How low can the lattice energy of rigid-ion CsNbN₂ be, over all crystal structures?

Ions are modelled as classical hard spheres with central point charges: Cs⁺ of radius 1.7 Å, Nb⁵⁺ of radius 0.65 Å and N³⁻ of radius 1.45 Å. Two ions that don't overlap have the energy Z_i Z_j/r, with r in Å, so the unit is e²/(4πε₀ Å), about 14.4 eV. The radii only define a model, which needn't reproduce a real compound. Bound E₀, the infimum of the Ewald energy per formula unit over all periodic arrangements with the composition CsNbN₂, at any density and with any cell.

Bounds are rounded outwards (lower ones down, upper ones up). Gaps come from the printed bounds.

Onsager spreads each charge over its ion's surface. By Newton's theorem no pair energy changes, and the total with the self-energies Z²/(2R) is a nonnegative field energy. So E₀ ≥ −(1/1.7 + 25/0.65 + 18/1.45)/2 ≈ −(0.5882 + 38.4615 + 12.4138)/2 ≥ −25.74. Shells of like sign may overlap, since that only lowers their repulsion. So the cations' shells can grow by δ if the anions' shrink by δ. The best δ solves 1/(1.7 + δ)² + 25/(0.65 + δ)² = 18/(1.45 − δ)², and δ = 0.49 gives E₀ ≥ −(1/2.19 + 25/1.14 + 18/0.96)/2 ≈ −(0.4566 + 21.9298 + 18.75)/2 ≥ −20.57.

The contact distances are Cs–Cs 3.4, Cs–Nb 2.35, Cs–N 3.15, Nb–Nb 1.3, Nb–N 2.1, N–N 2.9, and the radius ratios are 1.17 and 0.45. Each structure type (or its antitype) below has its free parameters tuned within a range and is shrunk until ions touch. Only the nearest shells are listed.
type | N around Cs | N around Nb | touching, to 0.5% | volume (Å³) | E, at most
α-NaFeO₂ (c/a = 6.23) | 6 at 3.15, 2 at 4.60 | 6 at 2.24, 6 at 4.07 | Cs–Cs, Cs–N, N–N | 70.8 | −15.88
γ-LiFeO₂ (c/a = 1.8) | 4 at 3.15, 2 at 3.35 | 2 at 2.23, 4 at 3.15 | Cs–N | 107 | −13.49
chalcopyrite (c/a = 1.5) | 4 at 3.15, 4 at 4.43 | 4 at 2.47, 4 at 4.84 | Cs–N | 125 | −13.48
The first is R-3m (hexagonal axes) with a = 3.402 and c/a = 6.231, Cs at (0, 0, 0), Nb at (0, 0, 1/2), N at (0, 0, 0.217).
The α-NaFeO₂ type lies 4.69 above the better smearing bound. Overlapping shells account (from unrounded values) for 0.9% (Cs–Cs), and field energy for the rest.

More generally, replace each pair energy by a smooth h_ij(r) that is no larger beyond contact. If the matrix of Fourier transforms ĥ_ij(k) is positive semidefinite, the sum of h over all pairs and self-pairs is a sum of squares over k, so E₀ ≥ −[h_CsCs(0) + h_NbNb(0) + 2h_NN(0)]/2. A semidefinite program takes h_ij as a Gaussian-smoothed pair energy plus a polynomial in r² times a Gaussian, and interval arithmetic verifies it. Its dual is the relaxed optimum, a set of neighbour shells (uncertified, and counted only above 0.02 neighbours) that no crystal need have. Gaps are relative to the best lattice energy found.
method | N touching Cs | N touching Nb | h_CsCs(0), h_NbNb(0), h_NN(0) | lower bound | gap | seconds (per Gaussian width)
ionic radii | – | – | 0.588, 38.462, 6.207 | −25.74 | 62% | –
shifted radii | – | – | 0.457, 21.930, 9.375 | −20.57 | 30% | –
degree 3 | 0 | 8.72 | 0.477, 17.668, 9.211 | −18.29 | 15% | 1.7
degree 7 | 1.33 | 7.71 | 0.396, 16.573, 9.308 | −17.80 | 12% | 3.0
degree 15 | 1.26 | 7.59 | 0.390, 16.635, 9.228 | −17.75 | 12% | 3.4
degree 23 | 1.26 | 7.58 | 0.390, 16.634, 9.227 | −17.74 | 12% | 6.9
So −17.74 ≤ E₀ ≤ −15.88.

nearest shells | relaxed optimum | α-NaFeO₂ type
Cs around Cs | 6.69 at 7.74 | 6 at 3.40, 6 at 5.89
Nb around Cs | 1.7 at 4.32, 2.61 at 6.62 | 6 at 4.04, 6 at 5.28
N around Cs | 1.26 at 3.15, 1.47 at 4.82 | 6 at 3.15, 2 at 4.60
Nb around Nb | 12.6 at 3.28, 1.07 at 4.07 | 6 at 3.40, 6 at 5.89
N around Nb | 7.58 at 2.10, 12.6 at 3.68 | 6 at 2.24, 6 at 4.07
N around N | 12.2 at 2.90, 10.5 at 4.34 | 3 at 2.90, 6 at 3.40
Without the hard cores between like charges, the bound falls to −18.37, and the optimum has N–N pairs at 2.53.